Moment hierarchy for the transverse-field Ising ferromagnet on the line graph of the CdSO₄ net, J = (−1, −1, −1), h = 4

Spins 1/2 with Pauli matrices X, Y, Z sit on the infinite line graph of the CdSO₄ net (a site on each of its bonds, with two sites joined if those bonds meet). Its 3D cell has four sites (A1, A2, B1, B2), and B1(−1,0,0) is B1 shifted by (−1,0,0) cells. Each cell's twelve bonds form three symmetry classes:
class 1, J₁ = −1: A1–B1, A1–B1(−1,0,0), A1–B2(0,0,−1), A1–B2(−1,0,−1), A2–B1, A2–B1(0,1,0), A2–B2, A2–B2(0,1,0) (making a connected net)
class 2, J₂ = −1: A1–A1(1,0,0), A2–A2(0,1,0) (making chains)
class 3, J₃ = −1: B1–B2, B1–B2(0,0,−1) (making chains)
H = Σ J ZᵢZⱼ − h Σ Xᵢ counts each bond once, with h = 4. Bound the ground-state energy per site, e.

Bounds and proved ranges are rounded outwards (lower ends down, upper ends up). Gaps and percentages come from the printed numbers.

Let z₁, z₂, z₃ be the means of ⟨ZZ⟩ over each class and x(A), x(B) those of ⟨X⟩ over each letter's sites. Then e = −2z₁ − 0.5 z₂ − 0.5 z₃ − 2x(A) − 2x(B). Squares give a first bound. Products are symmetrized, so that anticommuting strings cancel, and a string outside H is bounded by ±1.
Call A1 site 0 and B1, B1(−1,0,0), B2(0,0,−1), B2(−1,0,−1), A1(1,0,0), A1(−1,0,0) sites 1 to 6, with T₁ = Z₀Z₁+Z₀Z₂+Z₀Z₃+Z₀Z₄, T₂ = Z₀Z₅+Z₀Z₆ and T₃ = X₀. For V = −1.27 + 0.14 T₁ + 0.14 T₂ + T₃,
  0 ≤ V² = 1.6129 − 0.3556 T₁ − 0.3556 T₂ − 2.54 T₃ + 0.0196 T₁² + 0.0392 T₁T₂ + 0.28 T₁T₃ + 0.0196 T₂² + 0.28 T₂T₃ + T₃².
On average T₁ = 4z₁, T₂ = 2z₂, T₃ = x(A), T₁² ≤ 12 + 4z₃, T₁T₂ ≤ 4 + 4z₁, T₁T₃ = 0, T₂² ≤ 4, T₂T₃ = 0 and T₃² = 1, so −1.2656 z₁ − 0.7112 z₂ + 0.0784 z₃ − 2.54 x(A) ≥ −3.0833.
Call B1 site 0 and A1, A2, A1(1,0,0), A2(0,−1,0), B2, B2(0,0,−1) sites 1 to 6, with T₁ = Z₀Z₁+Z₀Z₂+Z₀Z₃+Z₀Z₄, T₂ = Z₀Z₅+Z₀Z₆ and T₃ = X₀. For V = −1.27 + 0.14 T₁ + 0.14 T₂ + T₃,
  0 ≤ V² = 1.6129 − 0.3556 T₁ − 0.3556 T₂ − 2.54 T₃ + 0.0196 T₁² + 0.0392 T₁T₂ + 0.28 T₁T₃ + 0.0196 T₂² + 0.28 T₂T₃ + T₃².
On average T₁ = 4z₁, T₂ = 2z₃, T₃ = x(B), T₁² ≤ 12 + 4z₂, T₁T₂ ≤ 4 + 4z₁, T₁T₃ = 0, T₂² ≤ 4, T₂T₃ = 0 and T₃² = 1, so −1.2656 z₁ + 0.0784 z₂ − 0.7112 z₃ − 2.54 x(B) ≥ −3.0833.
Multiplying by 0.7874 and 0.7874 and adding gives e ≥ −4.85559 + R, with the remainder R = −0.00694 z₁ − 0.00174 z₂ − 0.00174 z₃ − 0.000004 x(A) − 0.000004 x(B) (rounded away from zero). Since z₁ ≤ 1, z₂ ≤ 1, z₃ ≤ 1, x(A) ≤ 1 and x(B) ≤ 1, R ≥ −0.01043. So e ≥ −4.8661.

Any state bounds e from above. These repeat a unit along the given cell vectors, perhaps with commuting or disjoint gates on top, so that interval arithmetic can evaluate them on the infinite lattice.
optimized unit | repeated by | e ≤
four unentangled spins | (1,0,0) (0,1,0) (0,0,1) | −4.3333
four spins with 12 commuting gates exp(−iθSᶻSᶻ), one a bond, in local axes | (1,0,0) (0,1,0) (0,0,1) | −4.3669
one 16-site cluster | (1,1,0) (1,−1,1) (1,−1,−1) | −4.3548
one 16-site cluster joined by three 4-site gates | (1,1,0) (1,−1,1) (1,−1,−1) | −4.3702

The matrix ⟨P†Q⟩ over any list of operators is positive semidefinite in every state. A ground state averaged over symmetries keeps its energy, so entries can be equated under translations and 16 point operations, and many vanish or coincide by spin symmetries and time reversal. Optimizing over the remaining entries, or moments, is a semidefinite program, whose dual certificate is verified in interval arithmetic. Lists are centred on A1 and B1, with 1 included, and reach is the sum of an operator's sites' distances from the centre, in bonds. For example, with A1, B1, A1(1,0,0), B1(−1,0,0) as sites 0 to 3, the matrix's real part includes
P \ Q | Z₀ | Z₁ | Z₂ | Z₃ | iY₀
Z₀ | 1 | z₁ | z₂ | z₁ | x(A)
Z₁ | z₁ | 1 | z₁ | ⟨Z₁Z₃⟩ | 0
Z₂ | z₂ | z₁ | 1 | ⟨Z₂Z₃⟩ | 0
Z₃ | z₁ | ⟨Z₁Z₃⟩ | ⟨Z₂Z₃⟩ | 1 | 0
iY₀ | x(A) | 0 | 0 | 0 | 1

rung | operators added (how many at each centre) | moments | e ≥ | relative gap to −4.3702 | uncertified z₁, z₂, z₃, x(A), x(B) | seconds
1 | X, Y, Z to reach 1 (21+21); H's own bond strings to reach 1 (6+6) | 45 | −4.5248 | 3.5% | 0.52, 0.52, 0.52, 0.74, 0.74 | <0.1
2 | X, Y, Z to reach 2 (75+75); H's own bond strings to reach 4 (48+48) | 488 | −4.4371 | 1.5% | 0.52, 0.52, 0.52, 0.72, 0.72 | 0.2
3 | other Pauli strings on bonds to reach 2 (96+96) | 1270 | −4.4020 | 0.73% | 0.50, 0.50, 0.50, 0.73, 0.73 | 1
4 | X, Y, Z to reach 4 (567+543); H's own bond strings to reach 5 (102+102) | 4465 | −4.3847 | 0.33% | 0.51, 0.51, 0.51, 0.72, 0.72 | 38

Starting from rung 3's −4.4020, each group of operators is either dropped or extended by one shell, and the extensions' gains were used to choose rung 4:
operators | e ≥ if dropped | next reach (how many) | moments | e ≥ if extended
X, Y, Z | −4.4550 | 3 (231+225) | 2209 | −4.3883
H's own bond strings | −4.4023 | 5 (102+102) | 1856 | −4.4017
other Pauli strings on bonds | −4.4371 | 3 (240+240) | 2809 | −4.3923
Dropping X, Y, Z costs most, 0.053 or 167% of that rung's gap. Of the extensions that were run, that of X, Y, Z gains most, 0.0137 or 43% of that rung's gap.

Rung 4 raises the −4.8661 worked out above to −4.3847, with a separate certificate that isn't printed. So −4.3847 ≤ e ≤ −4.3702, which is 0.0369 to 0.0514 below the unentangled state's −4.3333. Quantum Monte Carlo on 1024 sites at temperature 1/10 gives an uncertified −4.3712 ± 0.0011. Minimizing and maximizing a mean under rung 3 and e ≤ −4.3702 bounds it too.
symmetry-averaged mean | rung 4, uncertified | best trial state | proved range
z₁ | 0.507 | 0.513 | 0.339 to 0.639
z₂ | 0.507 | 0.513 | 0.310 to 0.667
z₃ | 0.508 | 0.513 | not run
x(A) | 0.716 | 0.708 | not run
x(B) | 0.716 | 0.708 | 0.593 to 0.847
ZZ on A1–A2 (2 steps) | 0.467 | not run | 0.249 to 0.651
ZZ on A1–B2 (2 steps) | 0.467 | not run | 0.267 to 0.626
ZZ on A1–B1(0,1,0) (3 steps) | 0.457 | not run | 0.233 to 0.634
ZZ on A1–A2(1,0,0) (3 steps) | 0.457 | not run | not run
ZZ on A1–A1(0,1,0) (4 steps) | 0.456 | not run | not run

At other values of h, rung 3 and a state with commuting gates, its repeating unit and angles chosen afresh for each row, give these bounds, beside some of the rung's uncertified means:
h | e ≥ | e ≤ | relative gap | x(A) | x(B) | ZZ on A1–A2
1 | −3.0838 | −3.0834 | 0.013% | 0.17 | 0.17 | 0.97
2 | −3.3388 | −3.3352 | 0.11% | 0.34 | 0.34 | 0.88
3 | −3.7744 | −3.7599 | 0.39% | 0.53 | 0.53 | 0.72
5 | −5.2208 | −5.1787 | 0.81% | 0.90 | 0.90 | 0.17
6 | −6.1589 | −6.1449 | 0.23% | 0.96 | 0.96 | 0.05
8 | −8.1090 | −8.1053 | 0.046% | 0.98 | 0.98 | 0.02